The one-dimensional soft-Coulomb model of [H–He–H]⁺

Three electrons on a continuous line repel by w(r) = 1/√(r² + 0.25), in atomic units. Fixed nuclei of charges 1, 2 and 1 at x = −2.5, −0.5 and 2.5 attract each with v(x) = −1/√((x + 2.5)² + 0.25) − 2/√((x + 0.5)² + 0.25) − 1/√((x − 2.5)² + 0.25). E is the lowest doublet. Nuclear repulsion is not included.

Bounds, including those on v and orbital energies, are rounded outwards (lower ones down, upper ones up). Gaps come from the printed numbers.

Cutting the line at ±8 with Neumann conditions can only lower E, and v ≥ −0.543 outside. With one, two or three electrons out there, their repulsion dropped and the rest bounded as below, the energy is at least −5.889 − 0.543 = −6.432, −3.556 − 2 × 0.543 = −4.642 or −3 × 0.543 = −1.629. So a lower bound for |x| < 8 holds on the whole line, up to −6.432.

At the nuclei, v(−2.5) = −2 − 2/√4.25 − 1/√25.25 = −3.169, v(−0.5) = −1/√4.25 − 4 − 1/√9.25 = −4.814 and v(2.5) = −1/√25.25 − 2/√9.25 − 2 = −2.857. Inside the cuts, orbitals 1 to 4 have energies of at least −3.556, −2.419, −2.102, −1.557. Dropping w gives E ≥ −2 × 3.556 − 2.419 = −9.531.

A preliminary trial state gives E ≤ −7.28. Bazley's inequality w ≥ P[P(w + c)⁻¹P]⁻¹P − c holds for any projection P and shift c > 0. If P keeps the orbital products with energy under the cutoff −7.28 + 3c, all others stay at or above −7.28, and a finite matrix gives the bound. Projected singly, the pairs in the orbitals (1,1,2), even or odd under exchange, would trade means for harmonic means:
pair | number | ⟨w⟩ | 1/⟨1/(w + 0.02)⟩ − 0.02
(1,1) even | 1 | 1.332 | 1.122
(1,2) odd | 1.5 | 0.754 − 0.137 ≈ 0.617 | 0.524
(1,2) even | 0.5 | 0.754 + 0.137 ≈ 0.891 | 0.658
First order is about −9.531 + 1.332 + 1.5 × 0.617 + 0.5 × 0.891 ≈ −6.828. The cutoff −7.22 keeps 14 doublets and gives −7.400. The best trial state's main configurations in the first eight orbitals have these uncertified weights.
orbitals | energy | in that matrix's lowest state | in the best trial state
(1,1,3) | −2 × 3.556 − 2.102 = −9.214 | 0.6247 | 0.5751
(1,1,2) | −2 × 3.556 − 2.419 = −9.531 | 0.1931 | 0.1927
(1,2,3) | −3.556 − 2.419 − 2.102 = −8.077 | 0.0944 | 0.1138
(1,1,4) | −2 × 3.556 − 1.557 = −8.669 | 0.0770 | 0.0806
(1,3,4) | −3.556 − 2.102 − 1.557 = −7.215 | left out | 0.0109
(2,2,3) | −2 × 2.419 − 2.102 = −6.940 | left out | 0.0056
(1,3,3) | −3.556 − 2 × 2.102 = −7.760 | 0.0021 | 0.0050
all others | – | 0.0087 | 0.0163

Rayleigh–Ritz with walls at ±8 gives upper bounds, and gaps are relative to w's effect, 2.24.
c | cutoff | Neumann states | lower | upper | gap | time
0.02 | −7.22 | 14 | −7.40 | −7.23 | 7.6% | 0.11 s
0.3 | −6.38 | 34 | −7.334 | −7.273 | 2.7% | 0.12 s
0.7 | −5.18 | 84 | −7.309 | −7.282 | 1.2% | 0.15 s
1.5 | −2.78 | 336 | −7.2956 | −7.2872 | 0.38% | 0.33 s
3 | 1.72 | 1327 | −7.2910 | −7.2889 | 0.094% | 2.6 s
So −7.2910 ≤ E ≤ −7.2889. Removing electrons in turn (the least spin is lowest, by Lieb–Mattis) leaves [H–He–H]²⁺ in [−5.88816, −5.88813], costing 1.40074 to 1.40287, then [H–He–H]³⁺ in [−3.55571, −3.55570], costing 2.33242 to 2.33246.

Moving the three nuclei gives:
spacings | nuclear repulsion | that plus E
1, 2 | 2w(1) + 2w(2) + w(3) = 3.0878 | [−5.6245, −5.6170]
1.5, 2.5 | 2w(1.5) + 2w(2.5) + w(4) = 2.2974 | [−5.5892, −5.5836]
2, 3 | 2w(2) + 2w(3) + w(5) = 1.82675 | [−5.4643, −5.4621]
2.5, 3.5 | 2w(2.5) + 2w(3.5) + w(6) = 1.5162 | [−5.3680, −5.3591]
3.5, 4.5 | 2w(3.5) + 2w(4.5) + w(8) = 1.1322 | [−5.275, −5.251]
The total rises at each step outwards.